Bosons with three-body repulsion on the honeycomb lattice at filling 2

Each site of the infinite honeycomb lattice holds any number of bosons, n = b†b. A site has 3 neighbours.
H = −Σ_⟨ij⟩ K_ij + Σ u_i, with K_ij = b_i†b_j + h.c. and u = −10n(n − 1) + (40/3)n(n − 1)(n − 2).
Bound e, the lowest energy per site at mean density ⟨n⟩ = 2.

Bounds and percentage ranges are rounded outwards (lower ends down, upper ends up). Gaps and other percentages come from the printed numbers.

Anderson's bound writes H as a sum of overlapping cluster Hamiltonians h, each at least its lowest level. Single bonds need no chemical potential here. Each h conserves N = Σ n, so small N can be diagonalized (levels at or near the minimum are rounded down, to certified floors). For the tail of large N, h is bounded by a sum of one-site floors, since ±K_ij ≤ n_i + n_j.
A bond has h = −K₁₂ + (1/3)(u₁ + u₂). On |2, 2⟩, |3, 1⟩, |4, 0⟩ (symmetrized) it is [−40/3, −2√3, 0; −2√3, 20/3, −2; 0, −2, 200/3]. For N = 0…4 the lowest levels are 0, −1, −7.221, −8.86, −13.9178. For whole n the floor is (40/9)n³ − (50/3)n² + (101/9)n ≥ 10n − 86/3 on each end, so h ≥ 10N − 172/3, which is at least −7.3334 from N = 5 on. So e ≥ 3/2 × (−13.9178) ≥ −20.877.

For the star of bonds around a site, let h be 0.88u − 9.2n at the centre, plus the mean of 0.12u − 3.75n − 1.5K over its 3 neighbours. For N = 0…12 the lowest levels are 0, −9.293, −36.059, −37.45, −39.471, −40.916, −42.874, −44.342, −46.2552, −46.21, −45.896, −45.316, −39.817. For whole n the floor is (176/15)n³ − 44n² + (647/30)n ≥ 5n − 49 on the centre and (8/15)n³ − 2n² − (17/60)n ≥ 5n − 19.45 on each of 3 tips, so h ≥ 5N − 107.35, which is at least −42.35 from N = 13 on. The stars add up to H with u replaced by u − 12.95n, so e ≥ 25.9 − 46.2552 ≥ −20.356.

Trial states bound e from above. The best Gutzwiller product of one-site states that was found has n = 2. On-site energy −20 and hopping 0 give e ≤ −20.000. Products of clusters of 2 sites, holding 1/3 of the bonds, give −20.099. Those of 4 sites, holding 1/2 of the bonds, give −20.149. A pair gas starts from n = 2 everywhere, with energy −20. Exciting a bond to (|3, 1⟩ + |1, 3⟩)/√2 costs Δ = 60, with matrix element τ = 2√3. Let ψ be the square root of a distribution that excites disjoint bonds with weight y² each, y = 0.057. As ψ ≥ 0 and no off-diagonal element of H is positive, other hops can be dropped, and a bond that is excited with probability w adds at most w(Δ − 2τ/y). The monomer–dimer recursion gives w ≥ 0.003197. With 3/2 bonds per site that adds at most −0.295, so e ≤ −20.295.

In the table, a cluster's bonds first have equal weights within a class, each with its share of its ends. Then each u, n and bond gets its own weight. The chemical potential is optimized for every entry. Sectors up to the listed N are certified one by one, on symmetric states, which hold the lowest level by Perron–Frobenius. A double star is a bond and every bond that touches it. Gaps from the reweighted bounds to −20.295 are relative to T = 0.583, the size of the retained hopping energy in the pair gas.
clusters | sites | N ≤ | states in the largest sector | e ≥ (equal) | e ≥ (reweighted) | gap | seconds
bonds | 2 | 24 | 13 | −20.877 | −20.877 | 100% | 0.05
stars | 4 | 12 | 102 | −20.456 | −20.356 | 10% | 0.2
double stars | 6 | 17 | 4158 | −20.423 | −20.326 | 5.3% | 2
hexagons | 6 | 17 | 2277 | −20.450 | −20.450 | 27% | 0.5

Once averaged over the lattice's symmetries, a state has the same ⟨n⟩, ⟨u⟩ and ⟨K⟩ throughout each class, and reweighting exploits that. The optimum of the equally weighted double stars has these uncertified averages:
part | averages | its best share of the class's u or K
α: 2 sites of degree 3 | ⟨n⟩ = 2.00, ⟨u⟩ = −19.45 | 0.95
β: 4 sites of degree 1 | ⟨n⟩ = 2.00, ⟨u⟩ = −19.76 | 0.05
1 bond α–α | ⟨K⟩ = 0.41 | 0.35
4 bonds α–β | ⟨K⟩ = 0.61 | 0.65
After reweighting, ⟨u⟩ = −19.65 on sites and ⟨K⟩ = 0.45 on bonds. Leaving the weights of n, of u or of the bonds unoptimized gives −20.337, −20.413 or −20.357. With all weights free, also making equivalent sites agree on every P(n) up to n = 5 adds nothing visible. At the reweighted optimum (−20.326) the 6-site cluster has N = 12. Thus −20.326 ≤ e ≤ −20.295, and the Gutzwiller bound is too high by 50% to 56% of T.

With the hopping scaled by s, using reweighted double stars (the Gutzwiller bound stays at −20):
s | e ≥
1/4 | −20.020
1/2 | −20.079
3/4 | −20.180
5/4 | −20.521
3/2 | −20.768
2 | −21.438
As e is concave in s, the true hopping energy at s = 1 is at least (−20.521 + 20.295)/0.25 = −0.904 and at most (−20.295 + 20.18)/0.25 = −0.46.